Ground-state bootstrap of a circuit of six Josephson junctions on three islands

Superconducting islands 1, 2 and 3 and the ground, 0, are joined by the junctions 1–0, 1–2, 1–3, 2–0 (area 0.5), 2–3 (flux phase π) and 3–0. A junction of the default area, 1, has capacitance C and Josephson energy 0.5, in units of e²/2C. A further capacitance 2C joins 1–3. H = 4nᵀc⁻¹n + V, where c is the capacitance matrix in units of C, nⱼ = −i ∂/∂φⱼ counts Cooper pairs, with no cut-off, and
  V = −0.5 cos φ₁ − 0.25 cos φ₂ − 0.5 cos φ₃ − 0.5 cos(φ₁ − φ₃) − 0.5 cos(φ₁ − φ₂) + 0.5 cos(φ₂ − φ₃).
Bound the ground energy E₀ on both sides.

Bounds, including derived ones, are rounded outwards (lower ones down, upper ones up). Gaps and growth factors come from the printed numbers.

Here c = [5, −1, −3; −1, 2.5, −1; −3, −1, 5], so the charging energy is (23n₁² + 32n₁n₂ + 34n₁n₃ + 32n₂² + 32n₂n₃ + 23n₃²)/12. The ground state is invariant under (φ₁, φ₂, φ₃) → (−φ₁, −φ₂, −φ₃). For an angle θ, write i[H, θ] = 2κm with [θ, m] = i, and V′ = i[m, V]. The stationarity of m sin tθ is the recursion 2κt⟨m cos tθ m⟩ = ⟨V′ sin tθ⟩ − ½κt³⟨cos tθ⟩. For instance, at t = 1:
  θ = φ₁: κ = 23/12, m = (23n₁ + 16n₂ + 17n₃)/23, V′ = (23 sin φ₁ + 8 sin φ₂ + 17 sin φ₃ + 6 sin(φ₁ − φ₃) + 7 sin(φ₁ − φ₂) + sin(φ₂ − φ₃))/46
    ⟨m cos θ m⟩ = (138 − 529⟨cos φ₁⟩ + 42⟨cos φ₂⟩ + 36⟨cos φ₃⟩ − 138⟨cos 2φ₁⟩ − 48⟨cos(φ₁ + φ₂)⟩ − 102⟨cos(φ₁ + φ₃)⟩ + 102⟨cos(φ₁ − φ₃)⟩ + 48⟨cos(φ₁ − φ₂)⟩ − 36⟨cos(2φ₁ − φ₃)⟩ − 42⟨cos(2φ₁ − φ₂)⟩ − 6⟨cos(φ₁ + φ₂ − φ₃)⟩ + 6⟨cos(φ₁ − φ₂ + φ₃)⟩)/2116
  θ = φ₁ − φ₃: κ = 1, m = 0.5n₁ − 0.5n₃, V′ = 0.25 sin φ₁ − 0.25 sin φ₃ + 0.5 sin(φ₁ − φ₃) + 0.25 sin(φ₁ − φ₂) − 0.25 sin(φ₂ − φ₃)
    ⟨m cos θ m⟩ = (2 + ⟨cos φ₁⟩ + ⟨cos φ₃⟩ − 4⟨cos(φ₁ − φ₃)⟩ − ⟨cos(φ₁ − φ₂)⟩ + ⟨cos(φ₂ − φ₃)⟩ − ⟨cos(2φ₁ − φ₃)⟩ − ⟨cos(φ₁ − 2φ₃)⟩ − 2⟨cos(2φ₁ − 2φ₃)⟩ − ⟨cos(2φ₁ − φ₂ − φ₃)⟩ + ⟨cos(φ₁ + φ₂ − 2φ₃)⟩)/16

For a real periodic F, H is the local energy ε = (H exp F)/exp F plus a positive form in the operators ∂ⱼ − ∂ⱼF. Take
  F = 0.2 cos φ₁ + 0.08 cos φ₂ + 0.19 cos φ₃ + 0.31 cos(φ₁ − φ₃) + 0.2 cos(φ₁ − φ₂) − 0.18 cos(φ₂ − φ₃)
  ∂₁F = −0.2 sin φ₁ − 0.31 sin(φ₁ − φ₃) − 0.2 sin(φ₁ − φ₂)
  ∂₂F = −0.08 sin φ₂ + 0.2 sin(φ₁ − φ₂) + 0.18 sin(φ₂ − φ₃)
  ∂₃F = −0.19 sin φ₃ + 0.31 sin(φ₁ − φ₃) − 0.18 sin(φ₂ − φ₃)
  ε = (−47735 − 40188 cos φ₁ − 9612 cos φ₂ − 35432 cos φ₃ + 9200 cos 2φ₁ + 5120 cos(φ₁ + φ₂) + 12920 cos(φ₁ + φ₃) − 46280 cos(φ₁ − φ₃) − 26424 cos(φ₁ − φ₂) + 2048 cos 2φ₂ + 4864 cos(φ₂ + φ₃) + 24896 cos(φ₂ − φ₃) + 8303 cos 2φ₃ + 7440 cos(2φ₁ − φ₃) + 5600 cos(2φ₁ − φ₂) + 720 cos(φ₁ + φ₂ − φ₃) + 7068 cos(φ₁ − 2φ₃) + 40 cos(φ₁ − φ₂ + φ₃) − 760 cos(φ₁ − φ₂ − φ₃) + 5120 cos(φ₁ − 2φ₂) − 4608 cos(2φ₂ − φ₃) − 4788 cos(φ₂ − 2φ₃) + 11532 cos(2φ₁ − 2φ₃) + 7440 cos(2φ₁ − φ₂ − φ₃) + 9200 cos(2φ₁ − 2φ₂) − 6696 cos(φ₁ + φ₂ − 2φ₃) − 12240 cos(φ₁ − 2φ₂ + φ₃) + 7452 cos(2φ₂ − 2φ₃))/240000
A sum of squares proves ε ≥ −0.59, so E₀ ≥ −0.59.

At level L, an operator O combines products of up to L of V's exponentials, and of up to L − 1 with one nⱼ. Every state has ⟨O†O⟩ ≥ 0, and the ground state is stationary and has ⟨O†[H, O]⟩ ≥ 0 too. The least and greatest ⟨H⟩ that they allow bound E₀, by exactly checked semidefinite duals. The gap is from the lower bound to the best trial energy, relative to the energy gained from V, −E₀ ≈ 0.370.

L | operators | lower, from ⟨O†O⟩ alone | lower | upper | gap | seconds
1 | 16 | −0.569 | −0.442 | none | 0.19 | 0.09
2 | 94 | −0.3797 | −0.37047 | 0.621 | 9.5×10⁻⁴ | 34

Trial states give E₀ ≤ −0.177 (a product state) and E₀ ≤ −0.37012 (all |nⱼ| ≤ 9). The bootstrap's upper bound can't pass about 0.10, the ground energy with n shifted by (0.5, 0.5, 0.5), whose commutators are the same. With constraints left out at level 2:

restriction | lower | distance from the best trial energy grows by
no new operator uses φ₁ | −0.382 | ×34
no new operator uses φ₁ − φ₃ | −0.384 | ×40
no new operator uses φ₃ | −0.3792 | ×26

The constraints bound other means too. The last two columns are uncertified.

mean of | certified at level 2, with ⟨H⟩ ≤ the trial energy | an optimum of ⟨O†O⟩ ≥ 0 at level 1 | product state
cos φ₁ | [0.348, 0.365] | 0.48 | 0.33
cos(φ₁ − φ₂) | [0.162, 0.173] | 0.27 | 0.032
cos(φ₁ − φ₃) | [0.419, 0.443] | 0.50 | 0.097
cos φ₂ | [0.0969, 0.1056] | 0.18 | 0.099

O = −0.1 sin φ₁ + 0.1 sin φ₃ − sin(φ₁ − φ₃) + 0.2 sin(φ₁ − φ₂) − 0.2 sin(φ₂ − φ₃) has zero mean, ⟨O[H, O]⟩ ≤ 0.706 and ⟨O²⟩ ≥ 0.648, so E₁ − E₀ ≤ 1.090 (diagonalization gives 1.003). With a flux phase of 0 on junction 2–3 instead, level 2 and a trial state put E₀ in [−0.5650, −0.5637], lower by at least 0.193. Second-order perturbation theory gives −0.3976, which is provably too low.